B–H stretches of iodoborane with 3 quanta

In iodoborane (SMILES BI), take 2 B–H bonds that share their B atom, and no other motion. With Δrᵢ a bond's extension and Morse parameters a = 1.68 Å⁻¹, let xᵢ = aᵢΔrᵢ ∈ ℝ, pᵢ = −i∂/∂xᵢ and yᵢ = 1 − exp(−xᵢ). Masses, angles and B3LYP/def2-TZVPP force constants, rounded, give in cm⁻¹

H = 51.5(p₁² + p₂²) − 4.9p₁p₂ + 35400(y₁² + y₂²) + 270y₁y₂.

With eigenvalues E₀ ≤ E₁ ≤ … counted by multiplicity, enclose the cluster E₆ to E₉, in which the bonds share 3 quanta. All claims are about this model, not about experiment.

Bounds, including derived ones and the highest Ritz value, are rounded outwards (lower ones down, upper ones up), and the fraction paid for each cross term is rounded up. Percentages come from the printed numbers.

Uncoupled, the Morse levels are 2700.444(v + ½) − 51.5(v + ½)². In products of those states the cluster's diagonal energies are 10158.7 for |30⟩, |03⟩; 10365.5 for |21⟩, |12⟩. Moving one quantum gives elements such as ⟨30|H|21⟩ = −90.6 and ⟨21|H|12⟩ = −104.8; for harmonic bonds 1 and 2 with a single quantum it would be −2.45·26.22 + 135/26.22 = −59.1, where 26.22 is √(35400/51.5). The eigenvalues of this block are the usual local-mode estimate, and are not bounds.

To count levels, pay for each cross term out of its two squares (2|ab| ≤ a² + b²). That leaves 0.952 of the pᵢ² terms and 0.996 of the yᵢ² terms, so H is at least a sum of Morse oscillators with levels 2629.562(v + ½) − 49.028(v + ½)². It gives E₆ ≥ 9905.3, which is 194 too low. But it has just 10 states with at most 3 quanta, and the lowest of the others, |04⟩, proves E₁₀ ≥ 12142.7.

That is 1648 above the highest Ritz value in those 10 products, 10494.45, so Temple's inequality, with that Ritz vector's variance, gives E₉ ≥ 10480.43. For the other levels it would divide by spacings inside the cluster. Lehmann's method needs only the outer gap: if (H − λ)(H − 12142.7) is negative on a j-dimensional space, then E_(10−j) > λ. The table gives the distance between Lehmann's and Ritz's bounds before rounding (but with their floating-point margins), for three levels and for the widest in the cluster, which is also given relative to the cluster's spread of 390.

quanta in the basis | functions | E₀ | E₆ | E₉ | widest | widest/spread | time
≤ 3 | 10 | 0.0023 | 9.5 | 14 | 14 | 3.6% | 20 ms
≤ 5 | 21 | 2.0×10⁻⁵ | 1.9 | 0.71 | 1.9 | 0.49% | 20 ms
≤ 7 | 36 | 5.7×10⁻⁷ | 0.023 | 0.018 | 0.023 | 0.0059% | 30 ms
≤ 9 | 55 | 1.7×10⁻⁷ | 0.00056 | 0.00056 | 0.00076 | 0.00019% | 40 ms

The best enclosures are 2673.92300 ≤ E₀ ≤ 2673.92301 and the following. The last column is the Ritz state's weight on products with all quanta in one bond, uncertified.

level | enclosure | block's eigenvalue | which is | weight
E₆ | [10099.2034, 10099.2040] | 10102.51 | too high | 0.74
E₇ | [10132.7605, 10132.7613] | 10136.18 | too high | 0.94
E₈ | [10313.0552, 10313.0561] | 10316.80 | too high | 0.26
E₉ | [10489.6360, 10489.6367] | 10492.94 | too high | 0.06

The same calculation encloses the lower clusters. The lowest 2 levels of a cluster span [111.52, 111.53] with 1 quantum, [71.726, 71.727] with 2 and [33.556, 33.558] with 3. So for these B–H bonds the span provably shrinks from 1 to 3 quanta.

Gaps and ratios use the printed bounds unless stated. Intermediate decimals and uncertified values are each rounded from full precision.